The hyperfine ground state of a trapped electron with 74 nuclei

A spin 1/2, S₁, has H = Σ A S₁·I (model values, MHz) with 6 × ³⁹K (I = 3/2, A = 50), 8 × ¹⁹F (I = 1/2, A = 24), 12 × ¹⁹F (I = 1/2, A = 12), 12 × ²³Na (I = 3/2, A = 4), 12 × ²³Na (I = 3/2, A = 3) and 24 × ³⁵Cl (I = 3/2, A = 2). Bound the lowest energy E₀.

Bounds are rounded outwards (lower ones down, upper ones up), term by term in the sums for δ. Errors come from the printed bounds.

E₀ is at least the sum of the minima of H's parts, and for spins a ≤ b a dot product lies between −a(b+1) and ab. Nucleus by nucleus, E₀ ≥ −6×50×(1/2)×(3/2 + 1) − 8×24×(1/2)×(1/2 + 1) − 12×12×(1/2)×(1/2 + 1) − 12×4×(1/2)×(3/2 + 1) − 12×3×(1/2)×(3/2 + 1) − 24×2×(1/2)×(3/2 + 1) = −792.

Call the groups' total spins S₂ to S₇. A star of bonds has no sign problem, so by Perron–Frobenius the ground state has each at its largest size, K = 6×3/2 = 9 for S₂, 8×1/2 = 4 for S₃, 12×1/2 = 6 for S₄, 12×3/2 = 18 for S₅, 12×3/2 = 18 for S₆ and 24×3/2 = 36 for S₇. Lieb–Mattis gives its total spin, S = |9 + 4 + 6 + 18 + 18 + 36 − 1/2| = 181/2. The collinear state gives E₀ ≤ −(1/2)×(50×9 + 24×4 + 12×6 + 4×18 + 3×18 + 2×36) = −408, and group by group E₀ ≥ −50×(1/2)×(9 + 1) − 24×(1/2)×(4 + 1) − 12×(1/2)×(6 + 1) − 4×(1/2)×(18 + 1) − 3×(1/2)×(18 + 1) − 2×(1/2)×(36 + 1) = −455.5.

Slice the couplings into nested layers, each with one coupling to a sum of spins S(…):
  26 S₁·S₂ ≥ −26×(1/2)×(9 + 1) = −130
  12 S₁·S(2,3) ≥ −12×(1/2)×(13 + 1) = −84
  8 S₁·S(2,3,4) ≥ −8×(1/2)×(19 + 1) = −80
  S₁·S(2,3,4,5) ≥ −1×(1/2)×(37 + 1) = −19
  S₁·S(2…6) ≥ −1×(1/2)×(55 + 1) = −28
  2 S₁·S(2…7) ≥ −2×(1/2)×(91 + 1) = −92
So E₀ ≥ −433.

For spin 1/2 and A > 0 the ground state has every group up and the central spin down, mixed with single flip-flops. Its energy is −ΣAK/2 − δ, where the secular equation reads δ = Σ A²K/(2ΣAK + 2δ − A). Here 2ΣAK = 1632 and A²K = 50²×9 = 22500, 24²×4 = 2304, 12²×6 = 864, 4²×18 = 288, 3²×18 = 162, 2²×36 = 144. The right side falls with δ, so upper and lower bounds alternate, starting from half the largest A:
  δ ≤ 25 gives δ ≥ 22500/1632 + 2304/1658 + 864/1670 + 288/1678 + 162/1679 + 144/1680 ≥ 13.78 + 1.38 + 0.51 + 0.17 + 0.09 + 0.08 = 16.01
  δ ≥ 16.01 gives δ ≤ 22500/1614.02 + 2304/1640.02 + 864/1652.02 + 288/1660.02 + 162/1661.02 + 144/1662.02 ≤ 13.95 + 1.41 + 0.53 + 0.18 + 0.1 + 0.09 = 16.26
  δ ≤ 16.26 gives δ ≥ 22500/1614.52 + 2304/1640.52 + 864/1652.52 + 288/1660.52 + 162/1661.52 + 144/1662.52 ≥ 13.936 + 1.404 + 0.522 + 0.173 + 0.097 + 0.086 = 16.218
  δ ≥ 16.218 gives δ ≤ 22500/1614.436 + 2304/1640.436 + 864/1652.436 + 288/1660.436 + 162/1661.436 + 144/1662.436 ≤ 13.937 + 1.405 + 0.523 + 0.174 + 0.098 + 0.087 = 16.224
So E₀ ≥ −(1632/4 + 16.224) = −424.224, and E₀ ≤ −424.218.

From above, couple spins of sizes a and b to c (a ⊗ b → c), step by step. In a coupled state Sᵢ acts as gᵢS(X) (projection theorem), with g = 1 at first. Joining X to Y adds the energy G times the product S(X)·S(Y), where G = Σ A gᵢgⱼ over the bonds between them:
  Align S(2,3,4) to 19: g = 4/19 for spin 4, 6/19 for spin 6 and 9/19 for spin 9.
  Align S(5,6,7) to 72: g = 1/4 for spin 18 and 1/2 for spin 36.
  S₁ with S(2,3,4), 1/2 ⊗ 19 → 37/2: product (360.75 − 0.75 − 380)/2 = −10, G = 50×(9/19) + 24×(4/19) + 12×(6/19) = 618/19, energy −6180/19; g scales by (0.75 − 10)/360.75 = −1/39 and 40/39.
  S(1,2,3,4) with S(5,6,7), 37/2 ⊗ 72 → 181/2: product (8280.75 − 360.75 − 5256)/2 = 1332, G = 4×(−1/39)×(1/4) + 3×(−1/39)×(1/4) + 2×(−1/39)×(1/2) = −11/156, energy −1221/13.
So E₀ ≤ −6180/19 − 1221/13 < −419.18, with S = 181/2.

Diagonalizing 7 states certifies −424.2217 ≤ E₀ ≤ −424.2216 MHz. Measured from the upper end, and relative to the 16.2216 that it gains below the collinear state, the errors are 2267% for nuclei, 193% for groups, 54% for layers, 0.015% for δ's lower bound on E₀ and 31% for the coupled state. At total Sᶻ = 181/2, ⟨Sᶻ⟩ ≈ −0.480 for S₁, 8.983 for S₂, 3.998 for S₃, 5.999 for S₄, 18.000 for S₅, 18.000 for S₆ and 36.000 for S₇.